When do the charges 1 and −2 bind the state (0,1,1)?

An electron in ℝ³ has H = −½Δ − 1/r_A + 2/r_B in atomic units, with A and B fixed R apart. In ξ = (r_A+r_B)/R and η = (r_B−r_A)/R, that state has axial angular momentum m = 1, no node in ξ and one node in η. We enclose the critical distance R* beyond which its energy E is negative.

Bounds are rounded outwards (lower ones down, upper ones up). Gaps and percentages come from the printed bounds, and the last table's shares are rounded down.

Far apart it is A's n = 3 parabolic state with n₁ = 0 and n₂ = 1, and E ≈ −1/18 + 2/R + 9/R², whose first two terms cancel at R = 36. By scaling, a level once bound stays so as R grows. At zero energy, 2r_Ar_B·H splits into X = −∂(ξ²−1)∂ + 1/(ξ²−1) + Rξ and Y = −∂(1−η²)∂ + 1/(1−η²) − 3Rη. The state is bound exactly when X's lowest eigenvalue α and Y's second β have α + β < 0.
Put κ² = 2R and x = κ(ξ−1). Expand in Laguerre functions, f = √x e^(−x/2) Σ cₖLₖ⁽¹⁾(x), whose squared norms go as the binomials C(k+1,1). X is the diagonal κ(2k+2) + κ²/2 + ¼, plus D†D with D = x d/dx + ½, minus 0.5κ/(x+2κ). D†D is a sum of squares, Σ ¼C(k+1,1)[k·cₖ₋₁ − (k+2)cₖ₊₁]². The last term is −1/4 plus more squares, since f²x/(x+2κ) is the minimum of (f−d)² + xd²/(2κ) over a second series d with coefficients dₖ. On series Σ (2l+1)uₗPₗ⁽¹⁾(η) of associated Legendre functions, Y has the form Σ C(l+1,2)[(2l+1)(l²+l−3R)uₗ² + 3R(l+2)(uₗ−uₗ₊₁)²]. Dropping squares lowers every eigenvalue, setting coefficients to zero raises it, and the negative pivots of Gaussian elimination count a form's negative eigenvalues. Forms are shown rounded, but their pivots come from the exact ones.

Take κ = 8.5, so R = 36.125, and drop the squares that reach k ≥ 3 or l ≥ 12. X − 53 leaves a tail ≥ 51.1 and
0.125c₀² + 34.25c₁² + 102.4c₂² + 0.25(2c₁)² + 0.5(c₀ − 3c₂)² + 0.25(c₀ − d₀)² + 0.5(c₁ − d₁)² + 0.75(c₂ − d₂)² + 0.02941(d₀ − d₁)² + 0.08824(d₁ − d₂)²,
with the pivots 0.279 (d₀), 0.651 (c₀), 0.613 (d₁), 35.3 (c₁), 0.825 (d₂), 103 (c₂), so α ≥ 53. Y + 53 leaves a tail ≥ 100 and this matrix:
l | diagonal | to l+1 | pivot
1 | 165 | −325.1 | 165
2 | 885 | −1301 | 244
3 | 2730 | −3251 | −4191
4 | 6570 | −6503 | 9092
5 | 13695 | −11379 | 9044
6 | 25935 | −18207 | 11618
7 | 45780 | −27311 | 17247
8 | 76500 | −39015 | 33254
9 | 122265 | −53646 | 76491
10 | 188265 | −71528 | 150641
11 | 187844 | – | 153882
With one negative pivot, β ≥ −53, so R* ≥ 36.125.

Take κ = 9, so R = 40.5, and zero the coefficients with k ≥ 3 or l ≥ 12. X − 60 leaves the form
−1.5c₀² + 33c₁² + 103.5c₂² + 0.25(2c₁)² + 0.5(c₀ − 3c₂)² + 0.75(2c₁)² + (3c₂)² + 0.25(c₀ − d₀)² + 0.5(c₁ − d₁)² + 0.75(c₂ − d₂)² + 0.02778(d₀ − d₁)² + 0.08333(d₁ − d₂)² + 0.1667d₂²,
with the pivots 0.278 (d₀), −0.975 (c₀), 0.609 (d₁), 37.1 (c₁), 0.988 (d₂), 119 (c₂), so α < 60. Y + 60 leaves this matrix:
l | diagonal | to l+1 | pivot
1 | 186 | −364.5 | 186
2 | 990 | −1458 | 276
3 | 3024 | −3645 | −4686
4 | 7200 | −7290 | 10035
5 | 14850 | −12758 | 9554
6 | 27846 | −20412 | 10811
7 | 48720 | −30618 | 10181
8 | 80784 | −43740 | −11298
9 | 128250 | −60143 | 297587
10 | 196350 | −80190 | 184195
11 | 291456 | – | 256545
With 2 negative pivots, β < −60, so R* < 40.5.

With R tuned, longer cuts close in on R*:
Laguerre terms | Legendre terms | R* ≥ | R* < | gap/R* | time
2 | 3 | 15.6 | none | – | 10 ms
2 | 5 | 28 | 109 | 211% | 10 ms
2 | 7 | 32.2 | 41.6 | 25% | 10 ms
2 | 9 | 37.2 | 38.5 | 3.4% | 10 ms
3 | 11 | 38.294 | 38.307 | 0.034% | 20 ms
3 | 13 | 38.3030 | 38.3048 | 0.0047% | 20 ms
4 | 13 | 38.3030 | 38.3048 | 0.0047% | 20 ms
6 | 13 | 38.304622 | 38.304687 | 0.00017% | 30 ms
6 | 15 | 38.3046682 | 38.3046778 | 2.5×10⁻⁵% | 30 ms
The estimate 36 was 6.0% too small.

Past 38.3, separation at E < 0 encloses the energy:
R | E | share of −1/18, at least | large-R series
42 | [−0.00476, −0.00475] | 8.5% | −0.00283
50 | [−0.0130, −0.0129] | 23% | −0.0120
61 | [−0.0208, −0.0207] | 37% | −0.0203
77 | [−0.0283, −0.0282] | 50% | −0.0281
110 | [−0.0367, −0.0366] | 65% | −0.0366
190 | [−0.0448, −0.0447] | 80% | −0.0448